Weighted clusters for the spin-1 bilinear-biquadratic model on the octahedral lattice, b = −0.5

Spins 1 sit on the infinite octahedral lattice (corner-sharing octahedra, as the anions of a cubic perovskite). Its 3D cell has three sites (A1 to A3), and A2(−1,0,0) is A2 shifted by (−1,0,0) cells. Each cell's twelve bonds are equivalent, with J = 1: A1–A2, A1–A2(−1,0,0), A1–A2(0,0,1), A1–A2(−1,0,1), A1–A3, A1–A3(−1,0,0), A1–A3(0,1,0), A1–A3(−1,1,0), A2–A3, A2–A3(0,1,0), A2–A3(0,0,−1), A2–A3(0,1,−1).
H = Σ J [Sᵢ·Sⱼ + b (Sᵢ·Sⱼ)²] counts each bond once, with b = −0.5 and ħ = 1. Bound the ground-state energy per site, e.

Bounds are rounded outwards (lower ones down, upper ones up), and a tiny safety margin can shift even round values. Gaps and percentages come from the printed numbers.

Let c be the mean of ⟨S·S⟩ over the bonds and q that of ⟨(S·S)²⟩ over the bonds. Then e = 4c − 2q. One bond has S·S = −2, −1, 1 at total spin 0, 1, 2, with levels −4, −1.5, 0.5. Term by term, e ≥ −4 × 4 = −16.0000.

Any state bounds e from above. These repeat a unit along the given cell vectors, perhaps with commuting or disjoint gates on top, so that interval arithmetic can evaluate them on the infinite lattice.
optimized unit | repeated by | e ≤
three unentangled spins | (1,0,0) (0,1,0) (0,0,1) | −5.2 + 10⁻⁶
one 6-site cluster | (1,1,0) (1,0,1) (0,1,1) | −5.4339
two 6-site clusters joined by four 3-site gates | (1,0,1) (1,0,−1) (0,2,0) | −5.5577

For Anderson's cluster bound, spread one cell's total couplings, 12 for c and −6 for q, over the matching terms in a cluster, to make an operator W. Averaged over its symmetry copies, ⟨W⟩ = 3e in the ground state, so e ≥ λ/3 for its lowest eigenvalue λ. The weights can be tuned, and other terms added with weights that cancel over equivalent places, since neither changes that average. These are six of 36 clusters tried with tuned weights, each the best trade-off of bound and simplicity in its size range, except II, picked as a weaker contrast:
I, a triangle: A1, A2, A3
II, a square: A1, A2, A1(0,0,−1), A2(−1,0,0)
III, A1 with four of its eight neighbours: A1, A2(−1,0,0), A3(−1,0,0), A3(−1,1,0), A2(−1,0,1)
IV, a triangle with four of its 15 neighbours: A1, A2, A3, A1(1,0,0), A3(0,1,0), A1(0,0,−1), A3(0,0,−1)
V, A1 with seven of its eight neighbours: A1, A2(−1,0,0), A3(−1,0,0), A3(−1,1,0), A2(−1,0,1), A2, A3, A3(0,1,0)
VI, A1 with its eight neighbours: A1, A2, A3, A2(−1,0,0), A2(0,0,1), A3(−1,0,0), A3(0,1,0), A2(−1,0,1), A3(−1,1,0)

The table has certified lower bounds on e, with the number of free weights in brackets. The gap is from a row's best bound to the best trial state's energy, relative to 2.8910, that state's depth below the infinite-temperature energy −8/3.
cluster | sites | bonds | equal weights | tuned weights | added pair terms | added four-site terms | gap | seconds
I | 3 | 3 | −8.0001 | none free | none free | not run | 84% | <0.1
II | 4 | 4 | −11.5826 | none free | none free | none free | 208% | <0.1
III | 5 | 8 | −7.5020 | −7.1837 (2) | none free | none free | 56% | 0.2
IV | 7 | 11 | −7.5311 | −6.5530 (12) | −6.5530 (14) | −6.5438 (37) | 34% | 0.9
V | 8 | 13 | −7.9282 | −6.3783 (14) | −6.3718 (26) | −6.3489 (101) | 27% | 42
VI | 9 | 16 | −7.4353 | −6.2232 (2) | none free | not run | 23% | 1
On VI, tuned weights close 65% of the gap from −7.4353 and added pair terms none. The 3 sites of I beat the 4 of II by 3.5825.

Number the sites of VI from 1 to 9. Each row's terms share its weight evenly.
for | terms | equal weight | mean in a ground state of that W | tuned weight
c | 1–2, 1–3, 1–4, 1–5, 1–6, 1–7, 1–8, 1–9 | 6 | −0.151 | 7.69
c | 2–3, 2–7, 3–5, 4–6, 4–9, 5–7, 6–8, 8–9 | 6 | −1.260 | 4.31
q | 1–2, 1–3, 1–4, 1–5, 1–6, 1–7, 1–8, 1–9 | −3 | 1.870 | −6.55
q | 2–3, 2–7, 3–5, 4–6, 4–9, 5–7, 6–8, 8–9 | −3 | 2.744 | 0.55
Equal weights let c be −1.260 on 2–3 but −0.151 on the equivalent 1–2. Tuning gives these two terms the weights 0.54 and 0.96, and both means become −0.562 in a mixture of the tuned W's lowest states. For total Sᶻ = 0, 1, 2, 3, 4, W's lowest levels are −18.6716, −18.6716, −18.6698, −18.6698, −18.6654, and no other sector goes below the least of them. With these rounded weights, interval Cholesky factorization proves W ≥ −18.6716, so e ≥ −6.2239. The table's −6.2232 comes from a separate certificate, with the weights tuned to seven decimals.

The best lower bound is the table's entry for VI with tuned weights, whose certificate isn't printed. So −6.2232 ≤ e ≤ −5.5577, which is 0.3577 to 1.0232 below the unentangled state's −5.2. Diagonalizing 12 sites with periods (1,1,1) (1,1,−1) (1,−1,1) gives an uncertified −6.0300.
uncertified mean | optimum of cluster VI | best trial state | difference × coefficient in e
c | −0.5622 | −0.5029 | 0.2372
q | 1.9872 | 1.7730 | 0.4284
The last column adds up to 0.6656, which differs from cluster VI's gap of 0.6655 owing to rounding.

Retuning cluster V, without added terms, at other values of b gives these bounds, beside its uncertified means:
b | e ≥ | c | q
−1.1 | −11.5312 | −0.48 | 2.19
−0.9 | −9.7879 | −0.49 | 2.17
−0.7 | −8.0646 | −0.52 | 2.14
−0.3 | −4.7858 | −0.62 | 1.91
−0.1 | −3.3430 | −0.67 | 1.70
0.3 | −0.8557 | −0.65 | 1.44
Used as a trial state at another b, the original ground state has energy e + (4q)(b + 0.5), which can't be below that row's bound. Since e ≤ −5.5577, b = 0.3 gives q ≥ (−0.8557 + 5.5577)/3.2 ≥ 1.469 and b = −1.1 gives q ≤ (−11.5312 + 5.5577)/(−2.4) ≤ 2.489.